Ising chain of five spins with a uniform cavity mode

With Pauli matrices X, Y, Z, and no cut-off on the quanta, whose energy is the unit,
H = h + a†a + gV(a + a†), g = 0.2,
h = 0.25(X₁ + X₂ + X₃ + X₄ + X₅) − 0.25(Z₁Z₂ + Z₂Z₃ + Z₃Z₄ + Z₄Z₅),
V = Z₁ + Z₂ + Z₃ + Z₄ + Z₅.
Enclose the lowest energy E.

Bounds are rounded outwards (lower ones down, upper ones up). Gaps come from the printed numbers.

h has the lowest level −1.507. With |A|² = A†A, dropping |a + gV|² leaves h − 0.04V² ≥ −2.239, where
V² = 5 + 2(Z₁Z₂ + Z₁Z₃ + Z₁Z₄ + Z₁Z₅ + Z₂Z₃ + Z₂Z₄ + Z₂Z₅ + Z₃Z₄ + Z₃Z₅ + Z₄Z₅).
The bound ignores the commutators
C = [h, V] = −0.5i(Y₁ + Y₂ + Y₃ + Y₄ + Y₅),
D = [V, C] = −X₁ − X₂ − X₃ − X₄ − X₅,
C†C = 1.25 + 0.5(Y₁Y₂ + Y₁Y₃ + Y₁Y₄ + Y₁Y₅ + Y₂Y₃ + Y₂Y₄ + Y₂Y₅ + Y₃Y₄ + Y₃Y₅ + Y₄Y₅).

Eigenstates have ⟨[H, Va]⟩ = ⟨(C − V)a − gV²⟩ = 0. Adding cg times this and its adjoint turns the square into |a + g(1 − c)V − gcC|², and leaves h − g²[(1 + c²)V² − c(1 − c)D + c²C†C]. Its lowest level, a lower bound on E for any c, is at least −2.237 at c = 0.02, −2.237 at 0.03, −2.237 at 0.05, −2.240 at 0.1 and −2.249 at 0.15 (near the best of eleven values tried, 20 ms in all). For c = 0.05 the operator is
h − 0.0401V² + 0.0019D − 0.0001C†C = −0.200625 + 0.2481(X₁ + X₂ + X₃ + X₄ + X₅) − 0.00005(Y₁Y₂ + Y₁Y₃ + Y₁Y₄ + Y₁Y₅ + Y₂Y₃ + Y₂Y₄ + Y₂Y₅ + Y₃Y₄ + Y₃Y₅ + Y₄Y₅) − 0.3302(Z₁Z₂ + Z₂Z₃ + Z₃Z₄ + Z₄Z₅) − 0.0802(Z₁Z₃ + Z₁Z₄ + Z₁Z₅ + Z₂Z₄ + Z₂Z₅ + Z₃Z₅).

The adiabatic bound works with the coordinate q = (a + a†)/2 instead. The zero-point energy of an oscillator of frequency κ gives a†a ≥ (1 − κ²)q² − (1 − κ)/2, and what is left can be minimized at each q. The lowest level of h + 0.4qV is concave in q, so it lies above its chords, and its slope is at most 2 in size. At q = 0, ±0.2, …, ±1.2 it is at least −1.507, −1.752, −2.092, −2.451, −2.821, −3.198, −3.58. With κ = 0.25 the worst piece is −1.288 − 1.91q + 0.9375q² − 0.375, at q ≈ 1.019, so E ≥ −2.636. A finer and wider grid gives −2.636 at κ = 0.25, and a coherent state at q = 0.95 gives E ≤ −2.200.

Ritz gives −1.921 with 1 quantum, −2.109 with 2, −2.2076 with 4 and −2.2155559 with 8. From below, E ≥ x if every 32×32 pivot Fₙ = h + n − x − (n + 1)g²VFₙ₊₁⁻¹V is positive, where a completed square shows Fₙ ≥ n/2 for large n. With that and Ritz at 18 quanta, E is in [−2.2155605, −2.2155604] (40 ms). Relative to the shift from h's level (≈ 0.709) the gaps are 3.3% (square), 3.0% (commutator) and 59% (adiabatic).

uncertified means | h | V² | D | C†C
lowest level at c = 0 | −1.37 | 21.78 | 2.03 | 0.85
at c = 0.05 | −1.36 | 21.84 | 2.01 | 0.85
Ritz state, with ⟨a†a⟩ ≈ 0.86 | −1.33 | 22.34 | 1.79 | 1.09

As g varies, with the lower bounds on the left:
g | square | commutator (c) | adiabatic (κ) | E | coherent state
0.05 | −1.540 | −1.540 (0.1) | −1.646 (0.82) | [−1.536, −1.535] | −1.506
0.1 | −1.652 | −1.651 (0.1) | −1.891 (0.6) | [−1.639, −1.638] | −1.591
0.15 | −1.876 | −1.874 (0.05) | −2.214 (0.4) | [−1.854, −1.853] | −1.824
0.2 | −2.239 | −2.237 (0.05) | −2.636 (0.25) | [−2.216, −2.215] | −2.200
0.3 | −3.394 | −3.393 (0.02) | −3.844 (0.1) | [−3.377, −3.376] | −3.370
0.4 | −5.095 | −5.094 (0.01) | −5.564 (0.05) | [−5.082, −5.081] | −5.078